The scattering length of the finite-range potential r⁴ in the s wave, bounded by its Born series

In the continuum in three dimensions, H = −∇² + g v(r) (ħ = 1, mass ½), with v(r) = r⁴ for r < 1 and v = 0 beyond. At zero energy and ℓ = 0 the radial function R approaches 1 − a/r. How tightly do N Born terms confine a at g = −5.9 and g = 80, and what changes with ℓ = 1?

Bounds are rounded outwards (lower ones down, upper ones up), as is the limit on the eigenvalues x, but coefficients in formulas go to the nearest. Percentages, except shares of μ, come from the printed numbers.

Expand R = Σ(−g)ⁿfₙ from the free solution f₀ = 1. Later orders are bounded and solve −fₙ₊₁″ − 2fₙ₊₁′/r = v fₙ with fₙ₊₁′(1) = −fₙ₊₁(1). Then a = m₀g − m₁g² + m₂g³ − …, with mₙ = fₙ₊₁(1).

v f₀ = r⁴
f₁ = 1/6 − r⁶/42
m₀ = 1/7 ≈ 0.1428571
v f₁ = r⁴/6 − r¹⁰/42
f₂ = 13/504 − r⁶/252 + r¹²/6552
m₁ = 2/91 ≈ 0.02197802
v f₂ = 13r⁴/504 − r¹⁰/252 + r¹⁶/6552
f₃ = 67/16848 − 13r⁶/21168 + r¹²/39312 − r¹⁸/2240784
m₂ = 41/12103 ≈ 0.003387590
m₃ = 158/302575, m₄ = 68706/853564075, m₅ = 11196/902339165

These are moments of a positive measure μ on the eigenvalues x of the Birman–Schwinger kernel K = √v (−∇²)⁻¹ √v, and a = ∫ g dμ/(1 + gx). Here Tr K = 1/6 ≈ 0.16667 and Tr K² = 1/42 ≈ 0.023810, which exceeds each x², so 0 < x < 1/6.4. For g > −6.4, Jensen's inequality for dμ shows that (g/7)/(1 + 2g/13) is below a for repulsion and above it for attraction. For x dμ it gives a ≤ g/7 − (2g²/91)/(1 + 41g/266). For (1 − 6.4x)dμ, whose mean is (m₁ − 6.4m₂)/(m₀ − 6.4m₁) = 18/133, it gives a ≥ (19g/1157)/(1 + 18g/133) + (1024g/8099)/(1 + 5g/32). With m₀m₂ − m₁² = 1/1101373, m₀m₃ − m₁m₂ = 4/27534325 and m₁m₃ − m₂² = 3/3662065225, the two-point Gauss rule sharpens the first formula to (g/7 + 2g²/2275)/(1 + 4g/25 + 3g²/3325). Decimals are shown rounded, while these formulas, the Born sums and the bounds use unrounded ones. The tables use such rules for N moments, fixing nodes at the ends of the range as needed (Radau, Lobatto), and gaps are relative to a as found by direct integration.

At g = −5.9 the sector has no bound state, since 5.9 < 6.4:
N | Born sum | lower | upper | gap
1 | −0.8429 | −10.79 | −0.84 | 107%
2 | −1.608 | −10.64 | −9.13 | 16%
3 | −2.304 | −10.03 | −9.2870 | 8.0%
4 | −2.936 | −9.354 | −9.292735 | 0.66%
5 | −3.512 | −9.29295 | −9.29275161 | 0.0021%
Direct integration (uncertified) gives −9.29275178, so the four-term sum misses by 68% and the Gauss rule by 0.00018%.

At g = 80 the series diverges, its radius being below m₀/m₁ ≈ 6.500:
N | Born sum | lower | upper | gap
1 | 11.43 | 0.846 | 11.5 | 1220%
2 | −129.2 | 0.858 | 1.010 | 17%
3 | 1605 | 0.860 | 0.8772 | 2.0%
4 | −19780 | 0.87128 | 0.8765 | 0.60%
5 | 244000 | 0.87129 | 0.871431 | 0.016%
6 | −3009000 | 0.87141382 | 0.871430 | 0.0019%
Direct integration (uncertified) gives 0.87141417, so the upper bound has 97% of the slack at N = 4. The hard sphere's a ≤ 1 beats the upper bound up to N = 2.

With ℓ = 1, R approaches r − a/r², R/r = Σ(−g)ⁿfₙ, f₀ = 1 and −fₙ₊₁″ − 4fₙ₊₁′/r = v fₙ with fₙ₊₁′(1) = −3fₙ₊₁(1):
v f₀ = r⁴
f₁ = 1/18 − r⁶/54
m₀ = 1/27 ≈ 0.03703704
v f₁ = r⁴/18 − r¹⁰/54
f₂ = 5/1944 − r⁶/972 + r¹²/9720
m₁ = 2/1215 ≈ 0.001646091
v f₂ = 5r⁴/1944 − r¹⁰/972 + r¹⁶/9720
f₃ = 61/524880 − 5r⁶/104976 + r¹²/174960 − r¹⁸/3674160
m₂ = 17/229635 ≈ 0.00007403053
m₃ = 62/18600435
Now Tr K = 1/18 ≈ 0.055556, so 0 < x < 1/18. For g > −18, (7g/225)/(1 + 8g/189) + (4g/675)/(1 + g/18) ≤ a ≤ g/27 − (2g²/1215)/(1 + 17g/378). At g = −5.9 that is −0.29667 ≤ a ≤ −0.2965147, around the integrated −0.296523635, a gap of 0.052% instead of 8.0%. The Gauss rule (g/27 + 2g²/10935)/(1 + 4g/81 + g²/5103) gives a ≤ −0.296523610. Numerically, the largest x is 1/22.21 instead of 1/6.487, and its share of μ 99% instead of 99.8%.